Stretching zero-point energy of vinyl isocyanate

Consider the 7 bonds of vinyl isocyanate (SMILES C=CN=C=O), with the dihedral C–C–N–C near 180°, leaving out all other motion: 1 is C–C (1.338 Å, a = 1.85 Å⁻¹); 2 is C–N (1.385 Å, a = 1.96 Å⁻¹); 3 is C–N (1.205 Å, a = 2.11 Å⁻¹); 4 is C–O (1.173 Å, a = 2.32 Å⁻¹); 5 is C–H (1.097 Å, a = 1.94 Å⁻¹); 6 is C–H (1.092 Å, a = 1.91 Å⁻¹); 7 is C–H (1.091 Å, a = 1.9 Å⁻¹). With Δrᵢ a bond's extension and aᵢ its Morse parameter, let xᵢ = aᵢΔrᵢ ∈ ℝ, pᵢ = −i∂/∂xᵢ and yᵢ = 1 − exp(−xᵢ). Wilson's kinetic matrix and B3LYP/def2-SVP force constants, rounded and without couplings under 0.4%, give symmetric matrices g and f. In cm⁻¹, H = p·gp + y·fy, with

p·gp = 9.616p₁² + 10.02p₂² + 11.61p₃² + 13.23p₄² + 68.24p₅² + 66.15p₆² + 65.45p₇² − 5.587p₁p₂ − 5.197p₁p₅ − 5.178p₁p₆ − 4.924p₁p₇ − 8.156p₂p₃ − 4.637p₂p₅ − 13.68p₃p₄ − 4.89p₆p₇,
y·fy = 71980y₁² + 43700y₂² + 89810y₃² + 75150y₄² + 36510y₅² + 39120y₆² + 39870y₇² + 9243y₁y₂ − 1289y₁y₃ + 1188y₁y₅ + 479.3y₁y₆ + 3050y₂y₃ − 1050y₂y₄ + 2392y₂y₅ + 11240y₃y₄ − 521.6y₃y₅.

Bound its lowest eigenvalue E. All claims are about this model, not about experiment.

Bounds, including any figure marked "at least", are rounded outwards (lower ones down, upper ones up); within lower bounds, ε and d·η/2 are rounded up, and the bonds' energies down. The percentages below come from the printed numbers.

Uncoupled, each bond would be a Morse oscillator with energy √(gᵢᵢfᵢᵢ) − gᵢᵢ/4, in all 829.557 + 659.215 + 1018.221 + 993.806 + 1561.370 + 1592.123 + 1599.030 = 8253.322. Since |2gᵢⱼpᵢpⱼ| ≤ ε(gᵢᵢpᵢ² + gⱼⱼpⱼ²) for ε = |gᵢⱼ|/√(gᵢᵢgⱼⱼ), and likewise for f, paying for the cross terms leaves the shares (0.411, 0.247, 0.069, 0.448, 0.809, 0.859, 0.863) of the gᵢᵢ and (0.891, 0.852, 0.892, 0.921, 0.953, 0.995, 1) of the fᵢᵢ. So E ≥ 502.46 + 302.94 + 253.12 + 639 + 1372.14 + 1473 + 1486.54 = 6029.2, and with one quantum in bond 3 the next level is at least 6534.26.

Completing a square with any vector field F(x) gives p·gp ≥ div F − F·g⁻¹F. Take F = N(y − η) for a matrix N with diagonal d, so that div F = Σdᵢ(1 − yᵢ), and put η = f⁻¹d/2. What remains is a quadratic form, and

E ≥ tr N − d·η/2 whenever f − Nᵀg⁻¹N ⪰ 0.

For N = diag(521.1, 318.5, 484.2, 611.6, 1443.6, 1501.7, 1509.7) that matrix has the pivots 39100, 29000, 47700, 17800, 3090, 3120, 2.96, and E ≥ 6390.4 − 45.95. The choice N = √(gf) makes the matrix vanish. Its trace is half the sum of the harmonic frequencies 966.0, 1525.7, 1689.2, 2442.1, 3157.0, 3177.1, 3283.8, which before their rounding is at least 8120.52. It has d = (813.32, 618.41, 950.70, 940.70, 1576.02, 1607.24, 1614.14) and η = (0.00507, 0.00585, 0.00492, 0.00593, 0.0213, 0.0205, 0.0202), whose unrounded values give d·η/2 ≤ 58.65.

From above, take the product of exp(−bᵢ(1 − mᵢ)xᵢ + bᵢyᵢ), with b = (86.52, 66.04, 87.95, 75.37, 23.13, 24.32, 24.68) and means ⟨y⟩ = m = (0.00518, 0.00633, 0.00528, 0.00628, 0.0214, 0.0205, 0.0203). Its energy is 4097.35 (kinetic) + 4097.35 (variances) + 59.89 (m·fm). Ritz's method multiplies it by polynomials in y. Each distance below is to the best opposite bound, 8061.87 or 8062.45, relative to the anharmonic correction 58.65.

method | bound | distance | time
N diagonal | ≥ 6344.45 | 2930% | 40 ms
N on bonds that meet (23 entries) | ≥ 7969.7 | 158% | 50 ms
N full (49 entries) | ≥ 8061.87 | 0.99% | 20 ms
degree 0 (1 function) | ≤ 8254.6 | 329% | 40 ms
degree 2 (36 functions) | ≤ 8083.3 | 37% | 50 ms
degree 4 (330 functions) | ≤ 8065.0 | 5.3% | 60 ms
degree 6 (1716 functions) | ≤ 8062.74 | 1.5% | 100 ms
degree 8 (6435 functions) | ≤ 8062.45 | 0.99% | 400 ms

Temple's inequality cannot start, since 6534.26 is 1530 below the trial energy. So 8061.87 ≤ E ≤ 8062.45 for vinyl isocyanate, and the uncoupled value is too high by at least 190.

Forcing some entries of N to zero, and maximizing its trace again, shows what the 5 kinds of pair with the largest |NᵢⱼNⱼᵢ| are worth; the loss is the fall in the lower bound. Couplings are relative to the geometric mean of the diagonal, and the correlation of the y's is the Ritz state's.

pairs | bonds | in g | in f | correlation | loss
(3,4) | C–N, C–O | −0.552 | 0.068 | −0.339 | 510
(2,3) | C–N, C–N | −0.378 | 0.024 | −0.225 | 280
(1,2) | C–C, C–N | −0.285 | 0.082 | −0.194 | 150
(1,7) | C–C, C–H | −0.098 | 0 | −0.048 | 97
(1,6) | C–C, C–H | −0.103 | 0.005 | −0.052 | 97

For other masses, recalculate the full N, and the Ritz value at degree 8 with b and m adapted to the new g. A deuteron on bond 5 makes g₅₅ = 36.79 and 7645.20 ≤ E ≤ 7645.80. A deuteron on bond 6 makes g₆₆ = 35.66 and 7639.36 ≤ E ≤ 7639.94. A deuteron on bond 7 makes g₇₇ = 35.28 and 7637.69 ≤ E ≤ 7638.27. In this model deuterium therefore prefers bond 7 (C–H), by at least 1.0 cm⁻¹.

Gaps and ratios use the printed bounds unless stated. Intermediate decimals and uncertified values are each rounded from full precision. The final lower bound is that of the full N, kept to eight decimals.